A moment bootstrap for the ionic Hubbard model on the honeycomb lattice at n = 3/2

Spin-½ electrons move on an infinite two-dimensional lattice with sites A and B in each cell. Each cell's bonds, with the far end's cell offset in brackets, are A–B, B–A(1,0), B–A(0,1). Each site has three bonds.

  H = −Σ_bonds t T_ij + Σ_sites [U d_i + ε n_i],

with T_ij = Σ_σ (c†_iσ c_jσ + h.c.), n_i = n_i↑ + n_i↓ and d_i = n_i↑ n_i↓. Here t = 1 and U = 3; ε = −0.5 on A; ε = 0.5 on B. There are n = 3/2 electrons per site, or 3 per cell, and e is the ground-state energy per site. Which families of operators raise the lower bound on e most?

Bounds on e are rounded outwards (lower ones down, upper ones up). Gaps and percentages come from the rounded bounds.

For any operators O_a, the matrix ⟨O_a† O_b⟩ is positive semidefinite. The expectation values (moments) of a ground state averaged over the symmetries of H obey this. So the least energy of all symmetric moments that do, and that have the given density, is a lower bound, which a sum of squares certifies. Sites are named by position, so B10 is site B of cell (1,0). The equations of motion
  [c↑(A11), H] = −[c↑(B01) + c↑(B10) + c↑(B11)] − 0.5 c↑(A11) + 3 n↓(A11) c↑(A11),
  [c↑(B00), H] = −[c↑(A00) + c↑(A01) + c↑(A10)] + 0.5 c↑(B00) + 3 n↓(B00) c↑(B00)
suggest which O to try.

Positive density matrices on single bonds, kept throughout, give e ≥ −0.0207. At that optimum the amplitudes g = ⟨c†_i↑ c_j↑⟩ around site A have Σg² = 3 × 0.2466² ≈ 0.182, above Pauli's limit ⟨n↑⟩(1 − ⟨n↑⟩) = 0.791 × 0.209 ≈ 0.165. Operators are taken from windows: those of radius 0 to 3, counted in bonds, around the sites A00 B00 A01 hold 3, 8, 17 and 28 sites. Taking as O every c_i and c†_i in the largest window gives 0.3494. That optimum has Σg² = 3 × 0.1831² ≈ 0.101. The site is empty, spin up, spin down or doubly occupied with probabilities 0, 0.198, 0.198 and 0.604, for which Cauchy–Schwarz allows 0.198(√0 + √0.604)² ≈ 0.120. Adding b_iσ = (2n_i,−σ − 1)c_iσ gives 0.4332. With windows of radius 0, 1, 2 and 3 this bound is −0.0207, 0.3719, 0.4161 and 0.4332.

Upper bounds come from trial states. Uncorrelated sites, filled at random so as to minimize just the on-site terms, have energy 1.25. A Hartree–Fock state with no appreciable local spins and about equal densities on equivalent sites gives e ≤ 0.5727. Separate strips holding 11/12 of the bonds, in matrix-product states of bond dimension 120, give e ≤ 0.5900. A gap is the distance from a lower bound to 0.5727, relative to the energy 1.25 − 0.5727 = 0.6773 gained over the uncorrelated sites.

Each round now tries every remaining family and keeps the best. One-site operators fill the window of radius 2, and the others that of radius 1, which has 7 bonds. Here a pair i, j is a bond; a triple i, j, k is any three connected sites; l is two bonds from i; ñ_i = n_i − 1; S is the spin. Adjoints and all spin components are included. The 4-site ρ is the density matrix of the sites A00 B00 A01 A10. A ground state also has ⟨[H, O]⟩ = 0, which is tried for number-conserving O of low degree whose equation needs no new moments. Trials above a size limit were skipped. Each entry is the rise of the rounded lower bound, in percent of the distance 0.1395 from 0.4332 to the upper bound, and 0 stands for anything under 0.05.
family | new moments at first | round 1 | round 2 | round 3 | round 4 | round 5 | round 6
{n_i, n_i², S_i, c†_i c_j} | 134 | 0.1 | 0 | 0 | 0.2 | 0 | 0
{c_i c_i, c_i c_j} | 43 | 0 | 0 | 0 | 0 | 0 | 0
ñ_i c_j | 122 | 8.1 | 1.2 | 0.8 | kept | kept | kept
S_i c_j | 140 | 15.2 | kept | kept | kept | kept | kept
c†_i c_j c_j | 122 | 1.5 | 0.6 | 0.4 | 0.8 | 0.7 | kept
S_i S_j | 19 | 0 | 0 | 0 | 0 | 0 | 0
S_i b_j | 140 | 8.2 | 0.7 | 0.5 | 0.6 | 0.6 | not tried
ñ_i b_j | 122 | 4.9 | 0.1 | 0.1 | 0.1 | 0.2 | not tried
c†_i c_j c_k | 765 | 3.8 | 2.2 | not tried | not tried | not tried | not tried
ñ_i c_l | 202 | 0 | 0.3 | 0.3 | 1.1 | kept | kept
S_i c_l | 235 | 0.4 | 2.4 | kept | kept | kept | kept
S_i S_l | 40 | 0 | 0 | 0 | 0 | 0 | 0
4-site ρ | 195 | 3.3 | 0.7 | 0.6 | 0.4 | 0.1 | 0.1
⟨[H, O]⟩ = 0 | 0 | 0.4 | 0.1 | 0.1 | 0.2 | 0.2 | 0.6
Once S_i c_j is in, the gain from S_i c_l grows from 0.4% to 2.4%. Once ñ_i c_j is in, the gain from ñ_i c_l grows from 0.3% to 1.1%. Most of what S_i b_j offered in round 1 is also supplied by S_i c_j. Most of what ñ_i c_j offered in round 1 is also supplied by S_i c_j.

In the ladder each row adds to those above it. The last columns are some uncertified means at one optimum. Sums and limits use their unrounded values.
added | moments | largest matrix | seconds for this solve alone | lower bound | gap | d_i on A | n_i on A | d_i on B | T_ij | S_i·S_j | Σg² | its Cauchy–Schwarz limit
bonds only | 14 | 4 | <0.1 | −0.0207 | 88% | 0.582 | 1.582 | 0.418 | 0.986 | 0.000 | 0.182 | 0.122
c_i | 36 | 28 | <0.1 | 0.3494 | 33% | 0.604 | 1.604 | 0.396 | 0.732 | −0.022 | 0.101 | 0.120
b_i | 95 | 56 | <0.1 | 0.4332 | 21% | 0.604 | 1.599 | 0.416 | 0.698 | −0.115 | 0.091 | 0.141
S_i c_j | 235 | 70 | 0.2 | 0.4544 | 17% | 0.620 | 1.605 | 0.419 | 0.701 | −0.046 | 0.092 | 0.151
S_i c_l | 542 | 90 | 0.7 | 0.4578 | 17% | 0.614 | 1.599 | 0.427 | 0.702 | −0.047 | 0.093 | 0.152
ñ_i c_j | 740 | 104 | 1 | 0.4589 | 17% | 0.615 | 1.600 | 0.426 | 0.702 | −0.046 | 0.092 | 0.152
ñ_i c_l | 1067 | 124 | 3 | 0.4605 | 17% | 0.614 | 1.599 | 0.428 | 0.702 | −0.047 | 0.092 | 0.152
c†_i c_j c_j | 1334 | 138 | 4 | 0.4615 | 16% | 0.615 | 1.599 | 0.428 | 0.702 | −0.046 | 0.092 | 0.153
⟨[H, O]⟩ = 0 | 1334 | 138 | 5 | 0.4624 | 16% | 0.621 | 1.605 | 0.424 | 0.702 | −0.046 | 0.092 | 0.152

From the bound 0.4624 after round 6, leaving out c_i costs 0.0773; b_i costs 0.0276; S_i c_j costs 0.0105; S_i c_l costs 0.0033; ñ_i c_j costs 0.0029; c†_i c_j c_j costs 0.0016; ñ_i c_l costs 0.0013; ⟨[H, O]⟩ = 0 costs 0.0009.

The gap 0.1103 of the best bound splits among the terms of H by the difference of their uncertified means:
term | coefficient per site | mean in the bound | in the best trial state | part of the gap
d_i on A | 1.5 | 0.6206 | 0.6295 | 0.0134
n_i on A | −0.25 | 1.6046 | 1.5868 | 0.0045
d_i on B | 1.5 | 0.4243 | 0.4992 | 0.1124
n_i on B | 0.25 | 1.3954 | 1.4132 | 0.0045
T_ij | −1.5 | 0.7017 | 0.7180 | −0.0245

Result: 0.4624 ≤ e ≤ 0.5727, a gap of 16%.